Onsager's bound for 53 line charges in a round harmonic trap

53 classical line charges (or point vortices) move in a plane: 3 of kind A (charge q = 1, stiffness s = 1) and 50 of kind B (charge q = 2, stiffness s = 4). A pair at distance r has the energy −qq′ ln r, and the trap gives each particle qsρ²/2, where ρ is its distance from the centre. Enclose the lowest energy E₀.

Bounds are rounded outwards (lower ones down, upper ones up). Percentage gaps come from the printed bounds.

Onsager's idea is to smear each charge over a disc of radius a. By Newton's theorem that can only lower the repulsions, and it adds the self-energy q²(1/8 − ½ ln a). The result is a charged fluid, whose energy is convex in its density, so it can't lie below the fluid's equilibrium.

The fluid. A layer that encloses the charge y balances at ρ² = y/s, and adds (y/2)(1 − ln(y/s)) per unit charge, whose integral is y²(3/8 − ¼ ln(y/s)). Stiffer kinds lie inside, with empty gaps between them.
kind | y | ρ | energy
B | 0 to 100 | 0 to 5 | −4297.19
A | 100 to 103 | 10 to 10.149 | −551.16
The total is −4848.35.

Smearing also raises a particle's trap energy by (1/4)qsa². The two costs are least at a² = q/s, when the disc has the fluid's density, and then total q²(3/8 − ½ ln a). The table uses the unrounded a.
kind | a | cost each | cost in all
A | 1 | 0.375 | 1.13
B | 0.7071 | 2.19315 | 109.66
Subtracting 110.79 gives E₀ ≥ −4959.14.

The best of 300 numerical descents gives −4959.14 ≤ E₀ ≤ −4955.20. Its particles lie at these ρ:
kind | fluid | crystal | 2a | median distance to the nearest particle of any kind
A | 10.00–10.15 | 3 at 10.05 | 2.00 | 5.75
B | 0.00–5.00 | 4 at 0.85–0.90, 10 at 1.95–2.17, 15 at 3.17–3.37, 21 at 4.38–4.45 | 1.41 | 1.24

Overlapping discs account for 3.6% of the gap (uncertified, from unrounded values): 91 BB pairs within 1.41, the closest at 1.20. The rest is the smeared crystal's energy above the fluid's. Relative to Σq² = 203, the gap is 1.9%. Other shapes, each at its best size, do no better:
smearing | lower bound | gap
hollow rings | −4969.0 | 6.8%
Gaussian clouds | −4963.06 | 3.9%
discs of one radius, 0.71 | −4959.28 | 2.0%